Free energy of a spin-1/2 Heisenberg cluster of seven sites

Quantum spins a, b, c, d, e, f, g of size 1/2 have H = ΣJ S·S′ = a·b + b·c + b·e + b·g + 2 (a·c + c·d + d·e + e·f). With ħ and Boltzmann's constant 1, bound F = −T ln Z at T = 1.

Bounds are rounded outwards (lower ones down, upper ones up), and the gaps between them come from the printed numbers.

There are 2⁷ = 128 states. With X = S(S + 1) = 3/4, the means mₙ of Hⁿ over them are m₁ = 0, m₂ = ΣJ²XX′/3 = (4×(3/4)² + 4×4×(3/4)²)/3 = 15/4 and, with one triangle, abc, m₃ = (2/3)ΣΠ(JX) − ΣJ³XX′/6 = (2/3)(27/32) − (81/4)/6 = −45/16. Exact integer traces give the next ones as 1089/32, −2115/32, 56535/128, −339171/256.

Adding angular momenta, b·(a + c + e + g) ≥ −3/2, 2 c·(a + d) ≥ −2 and 2 e·(d + f) ≥ −2, so H ≥ −11/2. Parallel spins give the ceiling 3.

Z/128 is the mean over the spectrum of φ(x) = exp(−x), whose derivatives alternate in sign. A Gauss, Radau or Lobatto rule replaces the spectrum by a few weighted nodes with the same first K moments. It fixes none, one or both of those two ends as nodes, and the others are the roots of an orthogonal polynomial. By Hermite's remainder it overestimates Z if it has a node at −11/2, and otherwise underestimates it.
K = 2: Radau gives (15/136) φ(−11/2) + (121/136) φ(15/22) ≈ 26.988 + 0.450, so F ≥ −8.164.
   Radau gives (12/17) φ(−5/4) + (5/17) φ(3) ≈ 2.464 + 0.015, so F ≤ −5.759.
K = 3: Lobatto gives (100/1921) φ(−11/2) + 0.7277 φ(−35/68) + (895/4063) φ(3) ≈ 12.74 + 1.22 + 0.01, so F ≥ −7.489.
   Gauss, from the roots of 4x² + 3x − 15, gives 0.4049 φ((−3 − √249)/8) + 0.5951 φ((−3 + √249)/8) ≈ 4.235 + 0.120, so F ≤ −6.323.
K = 4: Radau, from the roots of 7160x² − 3012x − 21135, gives 0.0269549 φ(−11/2) + 0.50282 φ(−1.5206) + 0.470227 φ(1.9412) ≈ 6.596 + 2.300 + 0.067, so F ≥ −7.046.
   Radau, from the roots of 800x² + 2124x − 1095, gives 0.23525 φ(−3.0970) + 0.6121 φ(0.4420) + (635/4159) φ(3) ≈ 5.206 + 0.393 + 0.008, so F ≤ −6.576.
K = 5: Lobatto, from the roots of 45692x² + 68820x − 89559, gives 0.0149025 φ(−11/2) + 0.32126 φ(−2.3428) + 0.53477 φ(0.8366) + 0.12907 φ(3) ≈ 3.647 + 3.344 + 0.232 + 0.006, so F ≥ −6.831.
   Gauss, from the roots of x³ + 1.6811x² − 7.8142x − 3.4916, gives 0.14817 φ(−3.5878) + 0.5281 φ(−0.4185) + 0.3237 φ(2.325) ≈ 5.357 + 0.803 + 0.032, so F ≤ −6.675.
K = 6: Radau, from the roots of x³ + 0.45416x² − 7.2980x + 0.13008, gives 0.0087154 φ(−11/2) + 0.212283 φ(−2.94622) + 0.5105 φ(0.01784) + 0.2685 φ(2.474) ≈ 2.133 + 4.041 + 0.501 + 0.023, so F ≥ −6.754.
   Radau, from the roots of x³ + 3.738961x² − 2.350558x − 6.308328, gives 0.0986087 φ(−3.92855) + 0.39853 φ(−1.176) + 0.39924 φ(1.366) + 0.10362 φ(3) ≈ 5.013 + 1.292 + 0.102 + 0.005, so F ≤ −6.710.

Twenty traces took <0.01 s. Gaps are relative to −T ln 128 − F, which is 1.87 at the last row's midpoint, and K = 11 is skipped.
K | F ≥ | F ≤ | gap
6 | −6.754 | −6.710 | 2.4%
7 | −6.7289 | −6.7188 | 0.54%
8 | −6.7238 | −6.7215 | 0.12%
9 | −6.72253 | −6.72208 | 0.024%
10 | −6.722299 | −6.722217 | 0.0044%
12 | −6.7222414 | −6.7222394 | 0.00011%
13 | −6.72224000 | −6.72223978 | 1.2×10⁻⁵%
For the lower bound at K = 6, the bond-by-bond floor −9 gives −6.904, and the floor −4.71 from a certified diagonalization gives −6.736.

The susceptibility has χT = tr M²e^(−H/T)/Z, with M = ΣSᶻ. The same rules bound that trace, on the spectrum weighted by M², and it is divided by the opposite bound on Z. The mean of M² over all states is ΣX/3 = 7/4, that of M²H is (2/9)ΣJXX′ = 3/2, and higher powers of H give 113/16, 609/64, 6947/128, 54. With K = 12:
T | F ≥ | F ≤ | χT ≥ | χT ≤
4 | −19.900 | −19.899 | 1.396 | 1.397
2 | −10.701 | −10.700 | 1.108 | 1.109
1 | −6.723 | −6.722 | 0.752 | 0.753
1/2 | −5.319 | −5.317 | 0.480 | 0.483
1/4 | −4.96 | −4.89 | 0.22 | 0.44